Temple and Lehmann bounds for the Cornell potential for strangeonium in the s wave

In the continuum in three dimensions, H = −2∇² + V(r), in GeV and GeV⁻¹, for two quarks of mass 0.5, with V(r) = −0.6/r + 0.2r. Bound the lowest level E with ℓ = 0, using N-term polynomials in r times r e^(−0.5r) or in r² times r e^(−0.07r²) as reduced radial functions. Errors are relative to the kinetic energy.

Bounds are rounded outwards (lower ones down, upper ones up), and Temple's parameter ρ is rounded down. Errors and the gap come from the printed numbers.

Temple's bound, E ≥ ⟨H⟩ − σ²/(ρ − ⟨H⟩) with σ² = ⟨H²⟩ − ⟨H⟩², follows from (H − E)(H − ρ) ≥ 0. It needs a ρ above ⟨H⟩ and no higher than the rest of this sector's spectrum. Interval arithmetic shows V ≥ 2.1027 − 0.00787968/sinh²(0.16r) − 2.25820672 sech²(0.16r). That Pöschl–Teller potential, a constant plus 2[α²s(s − 1)/sinh²(αr) − α²b(b + 1) sech²(αr)] with α = 0.16, s = 0.81 and b = 6.16, adds 2[−α²(b − s − 2n)²] to that constant for n nodes. It therefore has its second level at 2.1027 + 2[−(0.16·3.35)²] ≈ 1.5281, so take ρ = 1.52. For reference, node counting gives 0.75679287 < E < 0.75679288, with a kinetic energy near 0.432. The tables give the N-term Ritz upper bound, that state's variance and Temple bound, and Lehmann's lower bound. Brackets give errors from the middle of the node count's interval.

For u = r e^(−0.5r), Hu/u = 1.4/r − 0.5 + 0.2r. ⟨1/r⟩ = 1/2 = 0.5 and ⟨r⟩ = 3, so ⟨H⟩ ≈ 0.800000. The square is 1.96/r² − 1.4/r + 0.81 − 0.2r + 0.04r², so ⟨H²⟩ ≈ 0.9800 − 0.7000 + 0.8100 − 0.6000 + 0.4800 ≈ 0.9700 and σ² ≈ 0.3300. Temple subtracts 0.3300/0.7200 ≈ 0.4583.
With u normalized and ru added, the matrices of 1, H and H² are S ≈ [[1, 3], [3, 12]], H ≈ [[0.8, 2.3], [2.3, 12.2]] and G ≈ [[0.97, 1.01], [1.01, 16.68]]. From the unrounded entries, Ritz's equation is λ² − 2.66667λ + 1.49000 ≈ 0. Lehmann's bound, the best Temple bound in the span, is the root below ρ of det(G − ρH − λ(H − ρS)), here λ² − 11.0817λ + 7.54040 ≈ 0.
N | Ritz | its σ² | its Temple bound | Lehmann
1 | 0.800 (10%) | 0.330 | 0.341 (96%) | 0.341 (96%)
2 | 0.797 (9.3%) | 0.233 | 0.474 (65%) | 0.728 (6.7%)
3 | 0.7624 (1.3%) | 0.0131 | 0.745 (2.7%) | 0.7532 (0.83%)
4 | 0.75751 (0.17%) | 0.0156 | 0.737 (4.6%) | 0.7535 (0.76%)
6 | 0.75696 (0.039%) | 0.00156 | 0.7549 (0.44%) | 0.75638 (0.096%)
8 | 0.7568003 (0.0017%) | 0.000325 | 0.75637 (0.098%) | 0.756723 (0.016%)
At N = 8 (80 ms), the Ritz state's innermost 1% of probability carries 86% of σ², and its outermost 1% carries 2%. The node count's ρ = 1.593 would take Lehmann's bound to 0.756781 (0.0027%).

For u = r e^(−0.07r²), Hu/u = −0.6/r + 0.84 + 0.2r − 0.0392r². ⟨1/r⟩ = √14/(5√π) ≈ 0.42220082, ⟨r⟩ = 10√14/(7√π) ≈ 3.0157202 and ⟨r²⟩ = 75/7 ≈ 10.714286, so ⟨H⟩ ≈ 0.7698235. The square is 0.36/r² − 1.008/r + 0.4656 + 0.38304r − 0.025856r² − 0.01568r³ + 0.00153664r⁴, so ⟨H²⟩ ≈ 0.100800 − 0.425578 + 0.465600 + 1.155141 − 0.277029 − 0.675521 + 0.294000 ≈ 0.637413 and σ² ≈ 0.044785. Temple subtracts 0.044785/0.75018 ≈ 0.05970.
Adding r²u gives S ≈ [[1, 10.7143], [10.7143, 191.327]], H ≈ [[0.769824, 8.30691], [8.30691, 217.715]] and G ≈ [[0.637413, 6.80421], [6.80421, 294.436]]. From the unrounded entries, Ritz's equation is λ² − 2.44344λ + 1.28834 ≈ 0. Lehmann's is λ² − 3.01409λ + 1.63888 ≈ 0.
N | Ritz | its σ² | its Temple bound | Lehmann
1 | 0.770 (3.1%) | 0.0448 | 0.710 (11%) | 0.710 (11%)
2 | 0.770 (3.1%) | 0.04503 | 0.709 (11%) | 0.711 (11%)
3 | 0.7608 (0.93%) | 0.0310 | 0.719 (8.7%) | 0.730 (6.2%)
4 | 0.7598 (0.70%) | 0.0286 | 0.722 (8.1%) | 0.730 (6.2%)
6 | 0.7583 (0.35%) | 0.0232 | 0.727 (6.9%) | 0.735 (5.0%)
8 | 0.75770 (0.21%) | 0.0202 | 0.731 (6.0%) | 0.737 (4.6%)
At N = 8 (0.1 s), the Ritz state's innermost 1% of probability carries 81% of σ², and its outermost 1% carries 2%.

With ρ = 1.52, the tables give at best 0.756723 ≤ E ≤ 0.7568003, a gap of 0.018%.